Lower bounds from smaller clusters, for p μ⁺ p̄ μ⁻

Four point charges move in continuous three-dimensional space, with H = Σ pᵢ²/2mᵢ + Σᵢ<ⱼ qᵢqⱼ/rᵢⱼ and ħ = 1. Particles 1 to 4 are p, p̄, μ⁺, μ⁻, with charges +1, −1, +1, −1 and masses 8.88, 8.88, 1, 1 in muon masses, so that energies are in muonic hartree. Only Coulomb forces act, and nothing decays. E is the bottom of the spectrum, at zero total momentum. Labels such as 12 name groups of particles. Bound E by splitting H.

Bounds are rounded outwards (lower ones down, upper ones up). Gaps, and percentages of them, come from the printed numbers.

If H is split into pieces, E is at least the sum of their ground energies. An attraction −g/r with kinetic energy νk²/2, where the momentum k is conjugate to the separation, has the ground energy −g²/(2ν). An isolated pair has ν = 1/mᵢ + 1/mⱼ:
attracting pairs | g | ν | energy alone
12 | 1 | 1/8.88 + 1/8.88 | −2.22
14, 23 | 1 | 1/8.88 + 1 | −0.4494
34 | 1 | 2 | −0.25

Drop the repulsions (13, 24) and divide each particle's kinetic energy equally among its attractions. Rounded down, the pairs get ν₁₂ = 0.1126; ν₁₄ = ν₂₃ = 0.5563; ν₃₄ = 1, so E ≥ −½[1/0.1126 + 2 × 1/0.5563 + 1/1] ≥ −6.7381. Better, particle 1 gives all to 12; 2 gives all to 12; 3 gives 0.67 to 23 and 0.33 to 34; 4 gives 0.67 to 14 and 0.33 to 34. Then ν₁₂ = 0.2252; ν₁₄ = ν₂₃ = 0.67; ν₃₄ = 0.66, and E ≥ −½[1/0.2252 + 2 × 1/0.67 + 1/0.66] ≥ −4.4704.

At zero total momentum p₁ can be eliminated, and any combination Σcₙpₙ with cⱼ − cᵢ = 1 (and c₁ = 0) is conjugate to the separation of i and j. A semidefinite program picks
k₁₂ = p₂ + 0.576p₃ + 0.424p₄, ν₁₂ = 0.223
k₁₄ = 0.033p₂ + 0.213p₃ + p₄, ν₁₄ = 0.798
k₂₃ = −0.033p₂ + 0.967p₃ + 0.18p₄, ν₂₃ = 0.798
k₃₄ = −0.008p₂ − 0.504p₃ + 0.496p₄, ν₃₄ = 1.005
To three decimals, Σνk² is 0.225p₂² + 1.112p₃² + 1.111p₄² + 0.225p₂·p₃ + 0.224p₂·p₄ + 0.224p₃·p₄, and twice the kinetic energy is 0.225p₂² + 1.113p₃² + 1.113p₄² + 0.225p₂·p₃ + 0.225p₂·p₄ + 0.225p₃·p₄. Unrounded, the latter minus the former is positive semidefinite. So E ≥ −½[1/0.223 + 2 × 1/0.798 + 1/1.005] ≥ −3.9928.

A triple can also keep part of a repulsion. Each takes a positive part of the kinetic form, which fixes its three ν (rounded here, with their shares of the isolated values; the rest of each is spent in triples that lack that pair). Its energy is at least inf (hφ)/φ for its Hamiltonian h and any φ > 0 (Barta). Here log φ is a polynomial of 255 terms in compactified distances, and Bernstein expansions verify the infimum. With optimized shares:
124 (and likewise 123): potential −0.5/r₁₂ − 0.89/r₁₄ + 0.89/r₂₄, with ν₁₂ = 0.1126 (50%), ν₁₄ = 0.3723 (33%), ν₂₄ = 0.1172 (11%). Its pair 12 alone would have −1.110, and the triple is above −1.11341.
234 (and likewise 134): potential −0.11/r₂₃ − 0.5/r₃₄ + 0.11/r₂₄, with ν₂₃ = 0.3917 (35%), ν₃₄ = 1.0000 (50%), ν₂₄ = 0.2314 (21%). Its pair 34 alone would have −0.1250, and the triple is above −0.12525.
So E ≥ −2 × 1.11341 − 2 × 0.12525 ≥ −2.4774.

Alternatively, keep all six forces. At each distance R of its nuclei, a hydrogen molecule's electrons lie above the clamped curve W(R), which includes 1/R and is bounded below separately. Let −ε(s) be the resulting lower bound on the nuclear motion sk²/2 + W, so that ε(0) = 1.1746. Let 2 and 4 play the molecule's electrons, with an inverse mass of at least a = 0.1126, and keep only the relative motion of 1 and 3, whose inverse masses, rounded down, add up to ν = 1.1126. Scaling gives s = ν/a ≥ 9.8, and E ≥ −ε/a = −1.0118/0.1126 ≥ −8.9858. Better, give a share θ of the whole potential to this molecule, with a = 0.1126, and the rest to a second, of opposite charges, in which 1 and 3 play the electrons, with inverse mass b = 0.1126. What is left lets the nuclei vibrate with s = (1.1126 − 2b)/a ≥ 7.8 and (1.1126 − 2a)/b ≥ 7.8. So E ≥ −1.0118θ²/a − 1.0118(1 − θ)²/b, whose maximum, near θ = 0.500, is at least −4.4929. The value ε = 1.0118 isn't set by the well, but is all that is proved about W beyond R = 170.

From above, the separately calculated fragments 12 + 34 give E ≤ −2.4700, which 200 correlated Gaussians don't improve. Relative to that energy:
pieces | E ≥ | gap | seconds
pairs, equal shares | −6.7381 | 173% | –
pairs, tuned shares | −4.4704 | 81% | –
pairs, mixed momenta | −3.9928 | 62% | 0.04
triples | −2.4774 | 0.30% | 60
one hydrogen molecule | −8.9858 | 264% | –
two hydrogen molecules | −4.4929 | 82% | –
Thus −2.4774 ≤ E ≤ −2.4700, from the row for triples. Triples close 99.5% of the gap that pairs leave.

The rest is uncertified. The triples' own trial energies add up to −2.4700, so all of their gap could come from bounding them, and not from the splitting. With the repulsions dropped, the best triples would give about −3.93. The last column is the loss, relative to |E|, of the best splitting without that triple and its copies.
triple | loss without it
124 (×2) | 28%
234 (×2) | under 0.5%